# Ruling out fractional charges with products of consecutive integers: 10 electrons in 8 orbitals of 1,2-dioxetane

1,2-dioxetane (C₂H₄O₂, SMILES C1COO1, with its heavy atoms numbered from the left). Bond lengths in Å: O3–O4 1.43; C1–O4 1.44; C1–H5 1.09. We keep 10 electrons in 8 atom-centred combinations of RHF/6-31G* orbitals, and freeze the other 22. They are 1 = sp(C1→O4), 2 = sp(O4→C1), 3 = sp(O3→O4), 4 = sp(O4→O3), 5 = sp(C1→H5), 6 = s(H5), 7 = p(O3), 8 = p(O4). Only h_pp and the Coulomb integrals (pp|qq) are kept, with the mean field of the other repulsion integrals included in h.

H = Σ h_pq E_pq + ½ Σ (pq|rs) (E_pq E_rs − δ_qr E_ps), where E_pq = a†_p↑ a_q↑ + a†_p↓ a_q↓. It is defined by these rounded integrals, in units of 10 millihartree, with h_pq = h_qp and (pq|rs) = (qp|rs) = (rs|pq). Any others are zero.
h11 = −404, h22 = −561, h33 = −467, h44 = −542, h55 = −366, h66 = −276, h77 = −418, h88 = −502
(11|11) = 76, (11|22) = 52, (11|33) = 29, (11|44) = 41, (11|55) = 64, (11|66) = 38, (11|77) = 26, (11|88) = 41, (22|22) = 104, (22|33) = 40, (22|44) = 82, (22|55) = 39, (22|66) = 26, (22|77) = 34, (22|88) = 79, (33|33) = 94, (33|44) = 49, (33|55) = 25, (33|66) = 19, (33|77) = 76, (33|88) = 39, (44|44) = 94, (44|55) = 32, (44|66) = 23, (44|77) = 39, (44|88) = 76, (55|55) = 82, (55|66) = 50, (55|77) = 23, (55|88) = 32, (66|66) = 81, (66|77) = 18, (66|88) = 24, (77|77) = 79, (77|88) = 34, (88|88) = 80

Proved bounds with decimals are rounded down, and the gaps between bounds come from the printed numbers. Means, estimates and other approximate numbers below are rounded one at a time, so a list of them can miss its exact total in the last digit, and one that shows as zero may just be small. The bounds and gains that are used to compare choices come from unrounded coefficients, so a proof with rounded ones can differ from them. Choices that are combined are tuned again together, so their gains do not simply add.

With no hopping, H depends only on the occupations n_p, which are 0, 1 or 2 and add up to 10:
H = Σ h_pp n_p + ½ Σ (pp|pp) n_p (n_p − 1) + Σ_{p<q} (pp|qq) n_p n_q.
Its lowest value E belongs to the best way of assigning whole electrons to the atoms' orbitals. Finding that is hard in general, and a lower bound that is to stay tight as a real molecule's bonds are pulled apart has to solve a problem of this type. The aim is to prove which assignment is best without listing them all.

## Letting the occupations be any real numbers

Eliminate n8 with the total, and complete the square in each of the others. The weights are all positive, and the constant that is left gives E ≥ −2556.27. All the squares vanish when every orbital has the same potential, as in electronegativity equalization, which happens at
n ≈ (0.64, 1.84, 1.44, 1.35, 1.13, 0.80, 1.63, 1.16).

## A good assignment

Rounding these so as to keep their total gives the occupations 12111121, with the energy −2546. Now try moving one electron at a time.
From 12111121, the best moves change the energy by 4 for 2 → 4, 8 for 2 → 8, −1 for 7 → 3 and 3 for 8 → 4. Take 7 → 3.
From 12211111, the best moves change the energy by 8 for 2 → 4, 7 for 2 → 8, 1 for 3 → 7 and 8 for 8 → 4. None of them lowers it, so E ≤ −2547.

## Using that they are integers

Any sum q of occupations, with signs, is an integer, so (q − k)(q − k − 1) ≥ 0 for every integer k. Products of any two of the n_p and 2 − n_p are nonnegative too. We may subtract positive multiples of these from H, so long as its quadratic part stays positive, and complete the squares again. A product can help only if it is negative where the bound is now reached. And if the proof is to be exact, the product must be zero for the best assignment.

So in each round we use the unrounded occupations to evaluate (q − k)(q − k − 1) for every short sum q, with the k that makes it lowest, and every product of two of the n_p and 2 − n_p. Each table below has up to ten of the negative ones, picked to favour those that are short, strongly negative, and zero for our assignment. Rounding their tuned multiples can make the quadratic part negative, so we try five choices of safety margin and number of decimals, and keep the first whose bound rounds up to the highest integer.

## Round 1

With sums of up to four occupations, there are 968 products to choose from.

| product | its value there | gain, if it alone is added (computed) |
| --- | --- | --- |
| (n2 − 1)(n2 − 2) | −0.13 | 0.3 |
| (n3 − 1)(n3 − 2) | −0.25 | 1.8 |
| (n4 − 1)(n4 − 2) | −0.23 | 1.1 |
| (n7 − 1)(n7 − 2) | −0.23 | 1.3 |
| (n8 − 1)(n8 − 2) | −0.14 | 0.2 |
| n1 (n1 − 1) | −0.23 | 1.3 |
| n6 (n6 − 1) | −0.16 | 1.1 |
| (n1 + n2 − 2)(n1 + n2 − 3) | −0.25 | 1.7 |
| (n4 + n5 − 2)(n4 + n5 − 3) | −0.25 | 1.2 |
| (n4 + n8 − 2)(n4 + n8 − 3) | −0.25 | 2.0 |

Each of these is zero for 12211111.

Tuning all the multiples together, and leaving out those that add little, subtract
4(n3 − 1)(n3 − 2) + 4(n4 − 1)(n4 − 2) + 4(n7 − 1)(n7 − 2) + 8 n1 (n1 − 1) + 10 n6 (n6 − 1) + 6(n4 + n8 − 2)(n4 + n8 − 3)
Completing the squares exactly then gives E ≥ −2549.68.

## Round 2

With the best multiples the quadratic part becomes flat in some directions, so the bound is now reached on a whole line or plane, and what matters is a product's mean over a distribution there. The distribution that the products so far can't rule out has means and variances of about
(1.00, 1.99, 1.28, 1.17, 0.75, 1.00, 1.82, 0.99) and (0.00, 0.07, 0.20, 0.14, 0.00, 0.00, 0.15, 0.00).

| product | its mean there | gain, if it alone is added (computed) |
| --- | --- | --- |
| n5 (n5 − 1) | −0.19 | 0.5 |
| (n1 + n5 − 1)(n1 + n5 − 2) | −0.19 | 1.8 |
| (n1 − n5)(n1 − n5 − 1) | −0.19 | 0.1 |
| (n3 + n4 − 2)(n3 + n4 − 3) | −0.24 | 0.4 |
| (n4 − n7 + 1)(n4 − n7) | −0.23 | 0.4 |
| (n5 + n6 − 1)(n5 + n6 − 2) | −0.19 | 0.4 |
| (n5 + n8 − 1)(n5 + n8 − 2) | −0.19 | 0.3 |
| (n5 − n6 + 1)(n5 − n6) | −0.19 | 0.3 |
| (n5 − n8 + 1)(n5 − n8) | −0.19 | 0.3 |
| (n1 + n3 + n4 − 3)(n1 + n3 + n4 − 4) | −0.25 | 0.2 |

Each of these is zero for 12211111.

Tuning all the multiples together, and leaving out those that add little, subtract in all
2(n3 − 1)(n3 − 2) + 4(n4 − 1)(n4 − 2) + 6(n7 − 1)(n7 − 2) + 5 n1 (n1 − 1) + 14 n6 (n6 − 1) + 6(n4 + n8 − 2)(n4 + n8 − 3) + 11(n1 + n5 − 1)(n1 + n5 − 2) + (n3 + n4 − 2)(n3 + n4 − 3) + 2(n5 + n6 − 1)(n5 + n6 − 2)
Completing the squares exactly then gives E ≥ −2547.47.

## Result

Every assignment has an integer energy, so the bound can be rounded up. That proves that E = −2547 exactly for this Hamiltonian, and that no assignment is better than 12211111. Letting the occupations be any real numbers made the first bound too low by about 93 millihartree.

# The same method for 10 electrons in 8 orbitals of 1,2-dioxetane with its C1–O4 bond stretched to 1.60 Å

1,2-dioxetane (C₂H₄O₂, SMILES C1COO1, with its heavy atoms numbered from the left), with its C1–O4 bond stretched from 1.44 to 1.60 Å. Bond lengths in Å: O3–O4 1.43; C1–H5 1.08. We keep 10 electrons in 8 atom-centred combinations of RHF/6-31G* orbitals, and freeze the other 22. They are 1 = sp(C1→O4), 2 = sp(O4→C1), 3 = sp(O3→O4), 4 = sp(O4→O3), 5 = sp(C1→H5), 6 = s(H5), 7 = p(O3), 8 = p(O4). Only h_pp and the Coulomb integrals (pp|qq) are kept, with the mean field of the other repulsion integrals included in h.

H = Σ h_pq E_pq + ½ Σ (pq|rs) (E_pq E_rs − δ_qr E_ps), where E_pq = a†_p↑ a_q↑ + a†_p↓ a_q↓. It is defined by these rounded integrals, in units of 10 millihartree, with h_pq = h_qp and (pq|rs) = (qp|rs) = (rs|pq). Any others are zero.
h11 = −381, h22 = −536, h33 = −466, h44 = −531, h55 = −352, h66 = −271, h77 = −416, h88 = −492
(11|11) = 72, (11|22) = 46, (11|33) = 27, (11|44) = 37, (11|55) = 64, (11|66) = 38, (11|77) = 25, (11|88) = 37, (22|22) = 97, (22|33) = 40, (22|44) = 80, (22|55) = 35, (22|66) = 25, (22|77) = 33, (22|88) = 76, (33|33) = 94, (33|44) = 49, (33|55) = 24, (33|66) = 19, (33|77) = 76, (33|88) = 39, (44|44) = 94, (44|55) = 29, (44|66) = 22, (44|77) = 39, (44|88) = 76, (55|55) = 82, (55|66) = 50, (55|77) = 23, (55|88) = 30, (66|66) = 82, (66|77) = 18, (66|88) = 23, (77|77) = 79, (77|88) = 34, (88|88) = 80

With no hopping, H depends only on the occupations n_p, which are 0, 1 or 2 and add up to 10:
H = Σ h_pp n_p + ½ Σ (pp|pp) n_p (n_p − 1) + Σ_{p<q} (pp|qq) n_p n_q.
Its lowest value E belongs to the best way of assigning whole electrons to the atoms' orbitals.

## Letting the occupations be any real numbers

Eliminate n8 with the total, and complete the square in each of the others. The weights are all positive, and the constant that is left gives E ≥ −2501.27. All the squares vanish when every orbital has the same potential, as in electronegativity equalization, which happens at
n ≈ (0.75, 1.85, 1.51, 1.25, 1.08, 0.76, 1.56, 1.24).

## A good assignment

Rounding these so as to keep their total gives the occupations 12111121, with the energy −2491. Now try moving one electron at a time.
From 12111121, the best moves change the energy by 5 for 2 → 4, 8 for 2 → 8, −2 for 7 → 3 and 5 for 8 → 4. Take 7 → 3.
From 12211111, the best moves change the energy by 8 for 2 → 4, 6 for 2 → 8, 2 for 3 → 7 and 10 for 8 → 4. None of them lowers it, so E ≤ −2493.

## Round 1

With sums of up to four occupations, there are 968 products to choose from.

| product | its value there | gain, if it alone is added (computed) |
| --- | --- | --- |
| (n2 − 1)(n2 − 2) | −0.13 | 0.2 |
| (n3 − 1)(n3 − 2) | −0.25 | 2.2 |
| (n4 − 1)(n4 − 2) | −0.19 | 0.5 |
| (n7 − 1)(n7 − 2) | −0.25 | 1.7 |
| (n8 − 1)(n8 − 2) | −0.18 | 0.4 |
| n1 (n1 − 1) | −0.19 | 0.6 |
| n6 (n6 − 1) | −0.18 | 1.6 |
| (n1 + n6 − 1)(n1 + n6 − 2) | −0.25 | 1.6 |
| (n2 + n7 − 3)(n2 + n7 − 4) | −0.24 | 0.7 |
| (n4 + n8 − 2)(n4 + n8 − 3) | −0.25 | 2.0 |

Each of these is zero for 12211111.

Tuning all the multiples together, and leaving out those that add little, subtract
4(n3 − 1)(n3 − 2) + 3(n7 − 1)(n7 − 2) + 5 n1 (n1 − 1) + 12 n6 (n6 − 1) + 6(n4 + n8 − 2)(n4 + n8 − 3)
Completing the squares exactly then gives E ≥ −2495.98.

## Round 2

With the best multiples the quadratic part becomes flat in some directions, so the bound is now reached on a whole line or plane, and what matters is a product's mean over a distribution there. The distribution that the products so far can't rule out has means and variances of about
(1.00, 2.13, 1.63, 1.07, 0.76, 1.00, 1.49, 0.93) and (0.00, 0.00, 0.23, 0.01, 0.00, 0.00, 0.25, 0.01).

| product | its mean there | gain, if it alone is added (computed) |
| --- | --- | --- |
| (n2 − 2)(n2 − 3) | −0.11 | 0.1 |
| n5 (n5 − 1) | −0.18 | 0.6 |
| (n1 + n5 − 1)(n1 + n5 − 2) | −0.18 | 1.6 |
| (n1 − n5)(n1 − n5 − 1) | −0.18 | 0.1 |
| (n2 + n4 − 3)(n2 + n4 − 4) | −0.14 | 0.1 |
| (n2 − n5 − 1)(n2 − n5 − 2) | −0.23 | 0.2 |
| (n4 − n5)(n4 − n5 − 1) | −0.21 | 0.4 |
| (n5 + n6 − 1)(n5 + n6 − 2) | −0.18 | 0.7 |
| (n5 + n8 − 1)(n5 + n8 − 2) | −0.21 | 0.1 |
| (n5 − n6 + 1)(n5 − n6) | −0.18 | 0.4 |

Each of these is zero for 12211111.

Tuning all the multiples together, and leaving out those that add little, subtract in all
3(n3 − 1)(n3 − 2) + 5(n7 − 1)(n7 − 2) + 3 n1 (n1 − 1) + 16 n6 (n6 − 1) + 7(n4 + n8 − 2)(n4 + n8 − 3) + 11(n1 + n5 − 1)(n1 + n5 − 2) + 4(n5 + n6 − 1)(n5 + n6 − 2)
Completing the squares exactly then gives E ≥ −2493.38.

## Result

Every assignment has an integer energy, so the bound can be rounded up. That proves that E = −2493 exactly for this Hamiltonian, and that no assignment is better than 12211111. Letting the occupations be any real numbers made the first bound too low by about 83 millihartree.

# The same method for 10 electrons in 8 orbitals of 1,2-dioxetane with its C1–O4 bond stretched to 2.20 Å

1,2-dioxetane (C₂H₄O₂, SMILES C1COO1, with its heavy atoms numbered from the left), with its C1–O4 bond stretched from 1.44 to 2.20 Å. Bond lengths in Å: O3–O4 1.43; C1–H5 1.08. We keep 10 electrons in 8 atom-centred combinations of RHF/6-31G* orbitals, and freeze the other 22. They are 1 = p(C1→O4), 2 = p(O4→C1), 3 = sp(O3→O4), 4 = sp(O4→O3), 5 = sp(C1→H5), 6 = s(H5), 7 = p(O3), 8 = p(O4). Only h_pp and the Coulomb integrals (pp|qq) are kept, with the mean field of the other repulsion integrals included in h.

H = Σ h_pq E_pq + ½ Σ (pq|rs) (E_pq E_rs − δ_qr E_ps), where E_pq = a†_p↑ a_q↑ + a†_p↓ a_q↓. It is defined by these rounded integrals, in units of 10 millihartree, with h_pq = h_qp and (pq|rs) = (qp|rs) = (rs|pq). Any others are zero.
h11 = −312, h22 = −477, h33 = −470, h44 = −509, h55 = −315, h66 = −261, h77 = −416, h88 = −466
(11|11) = 62, (11|22) = 29, (11|33) = 24, (11|44) = 26, (11|55) = 61, (11|66) = 38, (11|77) = 23, (11|88) = 25, (22|22) = 81, (22|33) = 40, (22|44) = 75, (22|55) = 26, (22|66) = 22, (22|77) = 33, (22|88) = 70, (33|33) = 96, (33|44) = 50, (33|55) = 22, (33|66) = 19, (33|77) = 75, (33|88) = 40, (44|44) = 93, (44|55) = 23, (44|66) = 20, (44|77) = 39, (44|88) = 75, (55|55) = 82, (55|66) = 51, (55|77) = 22, (55|88) = 23, (66|66) = 83, (66|77) = 19, (66|88) = 20, (77|77) = 78, (77|88) = 33, (88|88) = 78

With no hopping, H depends only on the occupations n_p, which are 0, 1 or 2 and add up to 10:
H = Σ h_pp n_p + ½ Σ (pp|pp) n_p (n_p − 1) + Σ_{p<q} (pp|qq) n_p n_q.
Its lowest value E belongs to the best way of assigning whole electrons to the atoms' orbitals.

## Letting the occupations be any real numbers

Eliminate n8 with the total, and complete the square in each of the others. The weights are all positive, and the constant that is left gives E ≥ −2380.16. All the squares vanish when every orbital has the same potential, as in electronegativity equalization, which happens at
n ≈ (0.90, 1.55, 1.51, 1.22, 1.00, 0.68, 1.59, 1.56).

## A good assignment

Rounding these so as to keep their total gives the occupations 11111122, with the energy −2366. Now try moving one electron at a time.
From 11111122, the best moves change the energy by 5 for 5 → 1, −3 for 7 → 3, 1 for 8 → 2 and 0 for 8 → 4. Take 7 → 3.
From 11211112, the best moves change the energy by 3 for 3 → 7, 6 for 5 → 1, 1 for 8 → 2 and 4 for 8 → 4. None of them lowers it, so E ≤ −2369.

## Round 1

With sums of up to four occupations, there are 968 products to choose from.

| product | its value there | gain, if it alone is added (computed) |
| --- | --- | --- |
| (n2 − 1)(n2 − 2) | −0.25 | 1.5 |
| (n3 − 1)(n3 − 2) | −0.25 | 2.6 |
| (n4 − 1)(n4 − 2) | −0.17 | 0.4 |
| (n7 − 1)(n7 − 2) | −0.24 | 1.7 |
| (n8 − 1)(n8 − 2) | −0.25 | 1.3 |
| n6 (n6 − 1) | −0.22 | 2.7 |
| (n1 + n7 − 2)(n1 + n7 − 3) | −0.25 | 1.1 |
| (n1 + n8 − 2)(n1 + n8 − 3) | −0.25 | 0.8 |
| (n2 + n5 − 2)(n2 + n5 − 3) | −0.25 | 0.8 |
| (n3 + n5 − 2)(n3 + n5 − 3) | −0.25 | 1.2 |

Each of these is zero for 11211112.

Tuning all the multiples together, and leaving out those that add little, subtract
4(n2 − 1)(n2 − 2) + 8(n3 − 1)(n3 − 2) + 3(n7 − 1)(n7 − 2) + 4(n8 − 1)(n8 − 2) + 17 n6 (n6 − 1)
Completing the squares exactly then gives E ≥ −2372.75.

## Round 2

With the best multiples the quadratic part becomes flat in some directions, so the bound is now reached on a whole line or plane, and what matters is a product's mean over a distribution there. The distribution that the products so far can't rule out has means and variances of about
(0.83, 1.89, 1.58, 1.19, 0.82, 1.00, 1.49, 1.19) and (0.00, 0.10, 0.24, 0.02, 0.00, 0.00, 0.25, 0.16).

| product | its mean there | gain, if it alone is added (computed) |
| --- | --- | --- |
| (n4 − 1)(n4 − 2) | −0.14 | 0.1 |
| n1 (n1 − 1) | −0.14 | 0.1 |
| n5 (n5 − 1) | −0.15 | 0.4 |
| (n1 + n5 − 1)(n1 + n5 − 2) | −0.23 | 1.6 |
| (n1 − n4 + 1)(n1 − n4) | −0.20 | 0.2 |
| (n2 + n3 − 3)(n2 + n3 − 4) | −0.22 | 0.0 |
| (n2 − n7)(n2 − n7 − 1) | −0.20 | 0.0 |
| (n3 − n8)(n3 − n8 − 1) | −0.23 | 0.0 |
| (n4 − n5)(n4 − n5 − 1) | −0.22 | 0.4 |
| (n7 + n8 − 2)(n7 + n8 − 3) | −0.20 | 0.0 |

Each of these is zero for 11211112.

Tuning all the multiples together, and leaving out those that add little, subtract in all
5.7(n2 − 1)(n2 − 2) + 5.1(n3 − 1)(n3 − 2) + 5.1(n7 − 1)(n7 − 2) + 3.3(n8 − 1)(n8 − 2) + 20.5 n6 (n6 − 1) + 3.3 n5 (n5 − 1) + 6.5(n1 + n5 − 1)(n1 + n5 − 2) + 2(n1 − n4 + 1)(n1 − n4)
Completing the squares exactly then gives E ≥ −2370.47.

## Round 3

With the best multiples the quadratic part becomes flat in some directions, so the bound is now reached on a whole line or plane, and what matters is a product's mean over a distribution there. The distribution that the products so far can't rule out has means and variances of about
(1.01, 1.24, 1.92, 1.04, 0.90, 0.88, 1.09, 1.91) and (0.00, 0.18, 0.07, 0.02, 0.09, 0.10, 0.08, 0.08).

| product | its mean there | gain, if it alone is added (computed) |
| --- | --- | --- |
| (n2 + n7 − 2)(n2 + n7 − 3) | −0.20 | 0.0 |
| (n2 − n3 + 1)(n2 − n3) | −0.19 | 0.0 |
| (n2 − n6)(n2 − n6 − 1) | −0.22 | 0.0 |
| (n3 + n5 − 2)(n3 + n5 − 3) | −0.14 | 0.0 |
| (n3 + n8 − 3)(n3 + n8 − 4) | −0.14 | 0.0 |
| (n5 + n6 − 1)(n5 + n6 − 2) | −0.17 | 0.3 |
| (n6 + n8 − 2)(n6 + n8 − 3) | −0.16 | 0.0 |
| (n2 + n4 + n7 − 3)(n2 + n4 + n7 − 4) | −0.23 | 0.0 |
| (n2 + n4 − n3)(n2 + n4 − n3 − 1) | −0.23 | 0.0 |
| (n2 + n4 − n6 − 1)(n2 + n4 − n6 − 2) | −0.24 | 0.0 |

Each of these is zero for 11211112.

Tuning all the multiples together, and leaving out those that add little, subtract in all
5.6(n2 − 1)(n2 − 2) + 5.8(n3 − 1)(n3 − 2) + 4.7(n7 − 1)(n7 − 2) + 2.4(n8 − 1)(n8 − 2) + 18.2 n6 (n6 − 1) + 8.8(n1 + n5 − 1)(n1 + n5 − 2) + 1.5(n1 − n4 + 1)(n1 − n4) + 4.6(n5 + n6 − 1)(n5 + n6 − 2) + (n6 + n8 − 2)(n6 + n8 − 3)
Completing the squares exactly then gives E ≥ −2370.01.

## Round 4

With the best multiples the quadratic part becomes flat in some directions, so the bound is now reached on a whole line or plane, and what matters is a product's mean over a distribution there. The distribution that the products so far can't rule out has means and variances of about
(0.90, 1.39, 1.98, 1.09, 0.99, 0.91, 1.03, 1.70) and (0.11, 0.24, 0.02, 0.00, 0.01, 0.08, 0.03, 0.21).

| product | its mean there | gain, if it alone is added (computed) |
| --- | --- | --- |
| (n4 − 1)(n4 − 2) | −0.08 | 0.0 |
| (n1 + n6 − 1)(n1 + n6 − 2) | −0.13 | 0.2 |
| (n2 + n3 − 3)(n2 + n3 − 4) | −0.12 | 0.0 |
| (n2 − n7)(n2 − n7 − 1) | −0.13 | 0.0 |
| (n7 + n8 − 2)(n7 + n8 − 3) | −0.12 | 0.0 |
| (n1 + n5 + n6 − 2)(n1 + n5 + n6 − 3) | −0.15 | 0.9 |
| (n1 + n6 − n4)(n1 + n6 − n4 − 1) | −0.17 | 0.1 |
| (n2 + n3 − n5 − 2)(n2 + n3 − n5 − 3) | −0.17 | 0.0 |
| (n2 + n3 − n7 − 2)(n2 + n3 − n7 − 3) | −0.20 | 0.0 |
| (n5 + n7 + n8 − 3)(n5 + n7 + n8 − 4) | −0.16 | 0.0 |

Each of these is zero for 11211112.

Tuning all the multiples together, and leaving out those that add little, subtract in all
5(n2 − 1)(n2 − 2) + 9(n3 − 1)(n3 − 2) + 4(n8 − 1)(n8 − 2) + 10 n6 (n6 − 1) + 5(n5 + n6 − 1)(n5 + n6 − 2) + 3(n4 − 1)(n4 − 2) + 20(n1 + n5 + n6 − 2)(n1 + n5 + n6 − 3)
Completing the squares exactly then gives E ≥ −2369.88.

## Result

Every assignment has an integer energy, so the bound can be rounded up. That proves that E = −2369 exactly for this Hamiltonian, and that no assignment is better than 11211112. Letting the occupations be any real numbers made the first bound too low by about 112 millihartree.